Certifying the spin gap of an octahedron in the Hubbard model

The six sites have one orbital each, and the 12 bonds are 1–2–3–4–5, 1–4, 1–5, 1–6, 2–5, 2–6, 3–5, 3–6 and 4–6. The Hamiltonian is H = −t Σ hᵢⱼ + U Σ nᵢ↑nᵢ↓, where hᵢⱼ = Σσ (c†ᵢσ cⱼσ + h.c.) hops along a bond. Here t = 1 and U = 4, so energies are in units of t.

For three electrons in this finite lattice model, E(S) is the lowest energy with total spin S. Which spin lies lowest, and by how much?

Bounds are rounded outwards (lower ones down, upper ones up, after a tiny safety margin that can shift even round values). Gaps and percentages come from the rounded numbers.

The one-electron levels are −4, 0 (three times) and 2 (twice), so three free electrons leave an open shell, with one in the three orbitals at 0. That level is spanned by |1⟩ − |3⟩, |2⟩ − |4⟩ and |5⟩ − |6⟩.

S | multiplets | free electrons | E(S) ≤ (numerical eigenvector)
1/2 | 70 | −8.00 | −7.052
3/2 | 20 | −4.00 | −3.999

The trial states suggest Δ = E(3/2) − E(1/2) ≈ 3.053, but a positive lower bound on Δ needs a lower bound on E(3/2) above −7.052. We minimize ⟨H⟩ over moments for which ⟨A†B⟩ is a positive semidefinite matrix, and verify the dual solution in interval arithmetic. The sector enters as ⟨A†Z⟩ = 0 for Z = Σnᵢ − 3 and the total Sᶻ − S and S⁺, which annihilate a multiplet's top state. Operators that lead to an impossible sector are set to annihilate the state. Moments are averaged over the 48 permutations of the sites that preserve H. Rung 0 draws A and B from 1, cᵢσ, nᵢ, nᵢ↑nᵢ↓, cᵢ↑cᵢ↓ and the spins Sᵢ, and each later rung adds a family, all together with adjoints, spin-rotated images and i ↔ j.

rung | added | moments | seconds | E(1/2) ≥ | E(3/2) ≥ | Δ ≥ | Δ ≤
0 | – | 23 and 23 | 0.09 | −8.001 | −4.001 | 3.051 | 4.002
1 | nᵢ↓cᵢ↑ on the 6 sites | 31 and 31 | 0.07 | −7.266 | −4.001 | 3.051 | 3.267
2 | Sᶻᵢcⱼ↑ + S⁻ᵢcⱼ↓ on the 12 bonds | 65 and 65 | 0.2 | −7.211 | −4.001 | 3.051 | 3.212
3 | Sᶻᵢcₖ↑ + S⁻ᵢcₖ↓ on the 3 pairs i, k two bonds apart | 76 and 76 | 0.3 | −7.105 | −4.001 | 3.051 | 3.106
4 | nᵢcⱼ↑ on the 12 bonds | 118 and 118 | 0.5 | −7.082 | −4.001 | 3.051 | 3.083

Rung 0 is the first to prove Δ > 0, and the last bracket is 1.0% as wide as the expected gap. So the ground state is a doublet, and these bounds put every other spin at least 3.051 higher. Here the sectors are small enough for verified Cholesky factorizations of H − E. With the numerical eigenvectors they give −7.0526 ≤ E(1/2) ≤ −7.0525 and −4.0001 ≤ E(3/2) ≤ −3.9999, so 3.0524 ≤ Δ ≤ 3.0527. The differences of each rung's two lower bounds, 3.265, 3.210, 3.104 and 3.081 from rung 1 on, are only estimates. At rung 4, a rotation-invariant mixture with only ⟨S²⟩ ≥ 15/4 has 58 moments and gives E(3/2) ≥ −4.237, a loss of 0.236. Keeping Sᶻ = 3/2 but dropping the condition on S⁺ gives −4.001, with no loss at these digits.

Some uncertified moments at rung 4, beside the symmetry-averaged trial states', are:

moment | S = 1/2, optimum | S = 1/2, trial | S = 3/2, optimum | S = 3/2, trial
⟨Sᶻ₁⟩ | 0.083 | 0.083 | 0.250 | 0.250
⟨h₁₂⟩ | 0.641 | 0.642 | 0.333 | 0.333
electrons per orbital at −4.000 | 1.937 | 1.944 | 1.000 | 1.000
electrons per orbital at 0.000 | 0.345 | 0.340 | 0.667 | 0.667
electrons per orbital at 2.000 | 0.013 | 0.018 | 0.000 | 0.000

For other values of U the first rungs give these lower bounds on Δ.

U | E(1/2) ≤ | E(3/2) ≤ | difference | rung 1 | rung 2 | rung 3 | rung 4
−8 | −12.821 | −3.999 | 8.822 | 8.820 | 8.820 | 8.820 | 8.820
−2 | −8.797 | −3.999 | 4.798 | 4.796 | 4.796 | 4.796 | 4.796
1 | −7.695 | −3.999 | 3.696 | 3.694 | 3.694 | 3.694 | 3.694
2 | −7.441 | −3.999 | 3.442 | 3.440 | 3.440 | 3.440 | 3.440
8 | −6.573 | −3.999 | 2.574 | 2.572 | 2.572 | 2.572 | 2.572
16 | −6.129 | −3.999 | 2.130 | 2.128 | 2.128 | 2.128 | 2.128